A one-dimensional cluster A₃B₂ with contact forces

The real line holds three bosons A of mass 2 and two bosons B of mass 1. H = Σpᵢ²/2mᵢ + Σgᵢⱼδ(xᵢ − xⱼ) over ten pairs (ħ = 1), where g(AA) = −1, g(AB) = −1 and g(BB) = −2. Is A₃B₂ stable, and where is the bottom E of its spectrum?

Decimal bounds, including those on the margin of stability, are rounded outwards (lower ones down, upper ones up). Percentages come from the printed bounds.

A pair of reduced mass μ has the cusp exp(−κ|x|), with κ = −μg: κ(AA) = 1 × 1 = 1, κ(AB) = 1 × 2/3 = 2/3 and κ(BB) = 2 × 1/2 = 1. So A₂ is bound at −½ × 1 × 1 = −1/2, AB is bound at −½ × 2/3 × 1 = −1/3 and B₂ is bound at −½ × 1 × 2 = −1.

Hall–Post: the internal kinetic energy is the sum of the pairs' relative ones with weights (mᵢ + mⱼ)/8, and each weight divides that pair's energy. That gives E ≥ −3 × (1/2)/(1/2) − 6 × (1/3)/(3/8) − 1/(1/4) = −37/3 ≥ −12.3334.

Barta: E is at least the least Hψ/ψ of any positive ψ. The product ψ of the ten cusps cancels every δ, and decays in each gap at the rate a = Σκ of the pairs spanning it. With vᵢ = −∂ᵢ ln ψ/mᵢ, the six orderings up to reflection have
ordering | a | v | Hψ/ψ = −Σ½mv² | probability
AAABB | 10/3, 14/3, 4, 3 | −5/3, −2/3, 1/3, 1, 3 | −25/9 − 4/9 − 1/9 − 1/2 − 9/2 = −25/3 | 0.2489
AABAB | 10/3, 14/3, 5, 3 | −5/3, −2/3, −1/3, 1, 3 | −25/9 − 4/9 − 1/18 − 1 − 9/2 = −79/9 | 0.1991
AABBA | 10/3, 14/3, 5, 10/3 | −5/3, −2/3, −1/3, 5/3, 5/3 | −25/9 − 4/9 − 1/18 − 25/18 − 25/9 = −67/9 | 0.1792
ABAAB | 10/3, 5, 5, 3 | −5/3, −5/3, 0, 1, 3 | −25/9 − 25/18 − 1 − 9/2 = −29/3 | 0.1859
ABABA | 10/3, 5, 5, 10/3 | −5/3, −5/3, 0, 5/3, 5/3 | −25/9 − 25/18 − 25/18 − 25/9 = −25/3 | 0.0836
BAAAB | 3, 5, 5, 3 | −3, −1, 0, 1, 3 | −9/2 − 1 − 1 − 9/2 = −11 | 0.1033
The least value, in BAAAB, proves E ≥ −11. The probabilities go as 1/Πa, halved for ABABA and BAAAB with no separate mirror image, and averaging with their unrounded values gives E ≤ −119125/13559 ≤ −8.7856.

The v need not be a gradient. Squaring ∂ᵢ + mᵢvᵢ proves E ≥ −max Σ½mv² whenever the separation speeds of two neighbours, before and after their exchange, add up to at least −2g: 2 for AA, 2 for AB and 4 for BB. The optimum rounds to this, with v reversed and negated in mirror images.
ordering | v | Σ½mv²
AAABB | −1.7, −0.7, 0.3, 1.09, 3.09 | 8.8381
AABAB | −1.73, −0.73, −0.13, 1.08, 2.88 | 8.84785
AABBA | −1.79, −0.79, −0.31, 1.69, 1.89 | 8.8764
ABAAB | −1.75, −1.37, 0.03, 1.03, 2.75 | 8.844
ABABA | −1.8, −1.52, 0, 1.52, 1.8 | 8.7904
BAAAB | −2.62, −1, 0, 1, 2.62 | 8.8644
In AAABB, for instance, AA has 2 × 1 = 2, AB has 0.79 + 1.21 = 2 with AABAB and BB has 2 × 2 = 4. Hence E ≥ −8.8764.

For an upper bound, let the rate in a gap depend freely on the two groups that it separates: a = 3.5 for A–A₂B₂, 2.9 for B–A₃B, 4.8 for A₂–AB₂, 5 for AB–A₂B and 4.1 for B₂–A₃.
ordering | probability | v | Σ½mv² | contacts Σga
AAABB | 0.2446 | −1.75, −0.65, 0.35, 1.2, 2.9 | 8.533 | −3.5 − 4.8 − 4.1 − 5.8 = −18.2
AABAB | 0.2006 | −1.75, −0.65, −0.2, 1.05, 2.9 | 8.813 | −3.5 − 4.8 − 5 − 2.9 = −16.2
AABBA | 0.1662 | −1.75, −0.65, −0.2, 1.5, 1.75 | 7.693 | −3.5 − 4.8 − 10 − 3.5 = −21.8
ABAAB | 0.1926 | −1.75, −1.5, 0, 1.05, 2.9 | 9.495 | −3.5 − 5 − 5 − 2.9 = −16.4
ABABA | 0.0798 | −1.75, −1.5, 0, 1.5, 1.75 | 8.375 | −3.5 − 5 − 5 − 3.5 = −17
BAAAB | 0.1162 | −2.9, −1.05, 0, 1.05, 2.9 | 10.62 | −2.9 − 5 − 5 − 2.9 = −15.8
The unrounded entries give E ≤ −8.8120, and sums of 3, 8 and 24 such functions, with identical particles told apart and then symmetrized, give −8.8182, −8.8265 and −8.8276 (2.7 s).

Against E ≤ −8.8276, relative gaps are 40% for Hall–Post, 25% for Barta and 0.22% for the unrounded v, whose bound is −8.8470 (10 ms). Uncertified, the optimum's multipliers (and the trial state) give probability 0.239 (0.241) to AAABB, 0.199 (0.198) to AABAB and 0.200 (0.196) to ABAAB, the trial state's three likeliest orderings, while ⟨δ⟩ is 1.80 (1.81) for AA, 1.53 (1.52) for AB and 1.57 (1.55) for BB.

The same bound on the fragments gives thresholds of at least −4.6207 for A + A₂B₂, at least −4.1478 for B + A₃B, −3 for B₂ + A₃, at least −2.6672 for A₂ + AB₂ and at least −1.8830 for AB + A₂B. So A₃B₂ is stable, by at least 4.2069, or about 48% of |E|.